Weighted clusters for a compass-type model on a bond-depleted hyperkagome lattice, K = (−1, −0.6)

Spins 1/2 with Pauli matrices σ = (X, Y, Z) sit on an infinite hyperkagome lattice with 1/4 of its bonds removed. Its 3D cell has six sites (A1 to A3, B1 to B3), and B1(−1,0,0) is B1 shifted by (−1,0,0) cells. Each cell's nine bonds form two symmetry classes:
class 1, K₁ = −1: x-bonds A1–B3, A2–B1, A3–B2; y-bonds A1–B1(−1,0,0), A2–B2(1,1,1), A3–B3(0,−1,0) (making chains)
class 2, K₂ = −0.6: z-bonds A1–A2, A1–A3, A2–A3 (making triangles)
H = Σ K σᵞᵢσᵞⱼ counts each bond once. Here γ is the bond's own axis. Bound the ground-state energy per site, e.

Bounds are rounded outwards (lower ones down, upper ones up). Gaps and percentages come from the printed numbers.

Let k₁, k₂ be the means of ⟨σᵞσᵞ⟩ over each class. Then e = −k₁ − 0.3 k₂. A symmetry that permutes the bonds' axes permutes X, Y and Z with them, by a rotation that includes time reversal if the permutation is odd. A site's half of its bonds splits by axis into anticommuting sums, with norms (0.5, 0.5, 0.6) at A1 and (0.5, 0.5) at B1. Their squares add, so e ≥ −(1/2)√(0.5² + 0.5² + 0.6²) − (1/2)√(0.5² + 0.5²) ≥ −0.8173.

Any state bounds e from above. These repeat a unit along the given cell vectors, perhaps with commuting or disjoint gates on top, so that interval arithmetic can evaluate them on the infinite lattice.
optimized unit | repeated by | e ≤
six unentangled spins | (1,0,0) (0,1,0) (0,0,1) | −0.5083
six spins with 9 commuting gates exp(−iθSᶻSᶻ), one a bond, in local axes | (1,0,0) (0,1,0) (0,0,1) | −0.6687
two 12-site clusters | (1,2,0) (1,0,1) (1,0,−1) | −0.6459
one 12-site cluster joined by two 4-site gates | (1,1,0) (1,0,1) (0,1,1) | −0.6813

For Anderson's cluster bound, spread one cell's total couplings, −6 for k₁ and −1.8 for k₂, over the matching terms in a cluster, to make an operator W. Averaged over its symmetry copies, ⟨W⟩ = 6e in the ground state, so e ≥ λ/6 for its lowest eigenvalue λ. The weights can be tuned, and other terms added with weights that cancel over equivalent places, since neither changes that average. These are five of 46 clusters tried with tuned weights, each the best trade-off of bound and simplicity in its size range, except IV, picked as a weaker contrast:
I, A1 with its four neighbours: A1, A2, A3, B3, B1(−1,0,0)
II, a class-1 bond with its four neighbours and one further site: A1, B3, A2, A3, B1(−1,0,0), A3(0,1,0), B2(0,1,0)
III, B1 with its two neighbours and six further sites: B1, A2, A1(1,0,0), A3, A3(1,0,0), A1, A2(1,0,0), B3(1,0,0), B2(1,1,1)
IV, a class-2 triangle with its six neighbours: A1, A2, A3, B1, B2, B3, B1(−1,0,0), B3(0,−1,0), B2(1,1,1)
V, B1 with its two neighbours and eight further sites: B1, A2, A1(1,0,0), A3, A3(1,0,0), A1, A2(1,0,0), B3(1,0,0), B2(1,1,1), A3(1,1,0), A3(1,1,1)

The table has certified lower bounds on e, with the number of free weights in brackets. The gap is from a row's best bound to the best trial state's energy, relative to that energy's magnitude, 0.6813.
cluster | sites | bonds by class | equal weights | tuned weights | added pair terms | added four-site terms | gap | seconds
I | 5 | 2+3 | −0.8349 | −0.7456 (1) | −0.7456 (3) | none free | 9.4% | <0.1
II | 7 | 4+3 | −0.8407 | −0.7396 (5) | −0.7396 (31) | not run | 8.6% | 0.2
III | 9 | 4+6 | −0.8137 | −0.7180 (3) | −0.7180 (17) | not run | 5.4% | 0.3
IV | 9 | 6+3 | −0.7456 | none free | none free | none free | 9.4% | <0.1
V | 11 | 6+6 | −0.8689 | −0.7180 (4) | −0.7180 (33) | not run | 5.4% | 3
On III, tuned weights close 72% of the gap from −0.8137 and added pair terms none. The 7 sites of II beat the 9 of IV by 0.006.

Number the sites of III from 1 to 9. Each row's terms share its weight evenly.
for | terms | equal weight | mean in a ground state of that W | tuned weight
k₁ | 1–2, 1–3 | −3 | 0.562 | −3.61
k₁ | 2–9, 3–8 | −3 | 0.746 | −2.39
k₂ | 2–4, 3–5 | −0.6 | 0.298 | −1.04
k₂ | 2–6, 3–7 | −0.6 | 0.298 | −1.04
k₂ | 4–6, 5–7 | −0.6 | 1.000 | 0.28
Equal weights let k₂ be 0.298 on 2–4 but 1.000 on the equivalent 4–6. Tuning gives these two terms the weights −0.52 and 0.14, and both means become 0.343 in a mixture of the tuned W's lowest states. With these rounded weights, interval Cholesky factorization proves W ≥ −4.3085, so e ≥ −0.7181. The table's −0.7180 comes from a separate certificate, with the weights tuned to seven decimals.

The best lower bound is the table's entry for III with tuned weights, whose certificate isn't printed. So −0.7180 ≤ e ≤ −0.6813, which is 0.1730 to 0.2097 below the unentangled state's −0.5083. Diagonalizing 12 sites with periods (1,1,0) (1,0,1) (0,1,1) gives an uncertified −0.6970.
uncertified mean | optimum of cluster III | best trial state | difference × coefficient in e
k₁ | 0.6151 | 0.5791 | 0.0360
k₂ | 0.3431 | 0.3407 | 0.0007
The last column adds up to 0.0367, which is cluster III's gap.

Retuning cluster III, without added terms, at other values of K₂ gives these bounds, beside its uncertified means:
K₂ | e ≥ | k₁ | k₂
−1.2 | −0.8650 | 0.49 | 0.62
−1 | −0.8070 | 0.54 | 0.54
−0.8 | −0.7576 | 0.58 | 0.45
−0.4 | −0.6893 | 0.64 | 0.23
−0.2 | −0.6721 | 0.66 | 0.11
0.2 | −0.6712 | 0.66 | −0.08
Used as a trial state at another K₂, the original ground state has energy e + (0.5 k₂)(K₂ + 0.6), which can't be below that row's bound. Since e ≤ −0.6813, K₂ = −0.2 gives k₂ ≥ (−0.6721 + 0.6813)/0.2 ≥ 0.046 and K₂ = −1.2 gives k₂ ≤ (−0.8650 + 0.6813)/(−0.3) ≤ 0.613.